Spin conditions in density-matrix bounds: SiN at 1.9 Å, (9e, 8o)

The bond is stretched from 1.57 to 1.9 Å. H is the Coulomb Hamiltonian of 9 electrons in the 8 natural orbitals of a ²A₁ CASSCF/cc-pVDZ solution, with 6 inner orbitals (4 a₁, 1 b₁, 1 b₂) kept full. This finite model is defined by its integrals in double precision, and its lower bounds say nothing about the continuum.

Orbitals (C2v labels; main atomic weights):
1 (a₁): σ; N 2s 73%, Si 3s 16%
2 (a₁): mixed σ; Si 3s 71%, N 2s 14%
3 (b₁), 4 (b₂): π; N 2p 65%, Si 3p 34%
5 (a₁): σ; N 2p 66%, Si 3p 23%
6 (b₁), 7 (b₂): π*; Si 3p 63%, N 2p 35%
8 (a₁): σ*; Si 3p 60%, N 2p 22%

The determinant Φ with occupations |22221000⟩ and unpaired spins up lies at −343.1636 hartree. E is H's lowest doublet eigenvalue, in millihartree (mEh) from there, and −E will be called the correlation energy. How much does each way of imposing the spin tighten the lower bound, and can the bounds order the doublet and the quartet of this H?

Energy bounds are rounded outwards (lower ones down, upper ones up). The gaps and percentages that follow come from the printed numbers.

⟨H⟩ is linear in the one- and two-electron density matrices (the moments), so its minimum under conditions that every state obeys is a lower bound, here certified in interval arithmetic. The minimizing moments are called the optimum. With annihilators a, occupations n = a†a and their total N, ⟨B†B⟩ ≥ 0 for any linear combination B of monomials aa (D), a†a† (Q) or a†a (G). For aaa (T1) or a†aa (T2), the three-electron terms cancel in ⟨B†B + BB†⟩ ≥ 0. T2′ is ⟨B†B + CC†⟩ ≥ 0, where C is of type a†aa and B adds single annihilators to it.

Full CI (616 ²A₁ functions) gives a state Ψ with the leading weights |22221000⟩ 0.808, |22021200⟩ 0.033, |22201020⟩ 0.033, |22111110⟩ 0.033, |22121100⟩ 0.0093, |22211010⟩ 0.0093 and occupations 1.985, 1.950, 1.843, 1.843, 1.009, 0.163, 0.163, 0.045. Another doublet lies only about 2.6 mEh higher, so an optimum may resemble a mixture of states more than Ψ. Ψ proves E ≤ −180.30 and is numerically exact, so a lower bound's gap to that is its own slack. The lowest quartet (⁴A₁, led by |22121100⟩ 0.433, |22211010⟩ 0.433) is at most −91.40 and the lowest sextet (⁶A₁, led by |22111110⟩ 0.916, |21112110⟩ 0.031) is at most 9.3.

With only ⟨X(N − 9)⟩ = 0, for X = 1 or a†a, every spin is admitted. ⟨X(S_z − 1/2)⟩ = 0 admits every S ≥ 1/2. ⟨S²⟩ = 3/4 can also be put on spin-averaged moments. One can also fix ⟨S²⟩ together with any S_z of the doublet. In the top component, S_z = 1/2, which is Ψ's and has 5 ↑ and 4 ↓ electrons, ⟨S₋S₊⟩ = 3/4 − 1/2×3/2 = 0, so ⟨XS₊⟩ = 0 as well.

Lower bounds on E, with gaps over the correlation energy (– was not run):
imposed | moments | DQG | DQG+T1 | DQG+T1+T2′ | seconds | ⟨S²⟩ at DQG
no spin | 352 | −239.5 (33%) | −215.7 (20%) | −188.81 (4.7%) | 0.2/0.4/2.5 | 0.81
S², averaged | 352 | −239.4 (33%) | −215.3 (19%) | −186.80 (3.6%) | 0.2/0.4/2.3 | 0.75
S_z = 1/2 alone | 876 | −221.9 (23%) | −204.6 (13%) | – | 1.0/1.7 | 1.01
S², S_z = 1/2, S₊ | 876 | −218.8 (21%) | −203.2 (13%) | −184.35 (2.2%) | 0.8/2.0/12 | 0.75

The top component closes 35% of the averaged DQG gap.

With S_z = 1/2 alone, the DQG optimum breaks ⟨XS₊⟩ = 0 for X = a†₃↓a₃↑.
term of XS₊ | Ψ | that optimum
a†₁↑a†₃↓a₃↑a₁↓ | −0.002 | −0.005
a†₂↑a†₃↓a₃↑a₂↓ | −0.003 | −0.004
n₃↓ − n₃↑n₃↓ | 0.030 | 0.057
a†₃↓a†₄↑a₄↓a₃↑ | −0.014 | 0.022
a†₃↓a†₅↑a₅↓a₃↑ | −0.002 | 0.022
a†₃↓a†₆↑a₆↓a₃↑ | −0.015 | −0.007
a†₃↓a†₇↑a₇↓a₃↑ | 0.005 | 0.010
a†₃↓a†₈↑a₈↓a₃↑ | 0.001 | 0.000
sum | 0.000 | 0.095

Even in the top component, the DQG optimum violates T1, for example on orbitals 4 [π] and 7 [π*]. For B = a₇↑a₄↓a₄↑ (braces are anticommutators), {B†, B} = n₄↑n₄↓n₇↑ + (1−n₄↑)(1−n₄↓)(1−n₇↑) = 1 − n₄↑ − n₄↓ − n₇↑ + n₄↑n₄↓ + n₄↑n₇↑ + n₄↓n₇↑ has the mean 0.004 in Ψ, but −0.019 in that optimum. Alone, this inequality gains next to nothing.

There too, the DQG optimum violates T2, for example on orbitals 3, 4 [π] and 6, 7 [π*]. Take B₁ = a†₃↑a₄↓a₄↑ and B₂ = a†₆↑a₇↑a₄↓.
rounded mean of | Ψ | DQG
{B₁†, B₁} = (1−n₃↑)n₄↑n₄↓ + n₃↑(1−n₄↑)(1−n₄↓) = n₃↑ − n₃↑n₄↑ − n₃↑n₄↓ + n₄↑n₄↓ | 0.084 | 0.093
{B₂†, B₂} = n₄↓(1−n₆↑)n₇↑ + (1−n₄↓)n₆↑(1−n₇↑) | 0.037 | 0.009
{B₁†, B₂} = −[n₄↓ + (1−n₄↓)]a†₄↑a†₆↑a₇↑a₃↑ = −a†₄↑a†₆↑a₇↑a₃↑ | −0.051 | −0.062
In the last column the cross term's size exceeds the Cauchy–Schwarz limit √(0.093×0.009) = 0.029. For B = B₁ + 2B₂, ⟨B†B + BB†⟩ = 0.093 + 4×0.009 − 4×0.062 = −0.119, against 0.028 in Ψ. Alone, this 2×2 block gains next to nothing.

With averaged moments, the DQG optimum violates T1, for example on orbitals 3 [π] and 6 [π*]. For B = a₆↑a₃↓a₃↑, {B†, B} = n₃↑n₃↓n₆↑ + (1−n₃↑)(1−n₃↓)(1−n₆↑) = 1 − n₃↑ − n₃↓ − n₆↑ + n₃↑n₃↓ + n₃↑n₆↑ + n₃↓n₆↑ has the mean 0.004 in the averaged Ψ, but −0.031 in that optimum.

The quartet is bounded with averaged moments and ⟨S²⟩ = 15/4. With the top component's bounds and the two trial energies, that encloses its height above the doublet.
conditions | quartet ≥ | at least | at most
DQG | −173.6 | −173.6 − (−180.30) = 6.70 | −91.40 − (−218.8) = 127.40
DQG+T1 | −146.8 | −146.8 − (−180.30) = 33.50 | −91.40 − (−203.2) = 111.80
DQG+T1+T2′ | −132.0 | −132.0 − (−180.30) = 48.30 | −91.40 − (−184.35) = 92.95
DQG proves that the doublet is the lower of the two in these orbitals, and the last rung pins the splitting to a width of 44.65, or 50% of the trial energies' difference.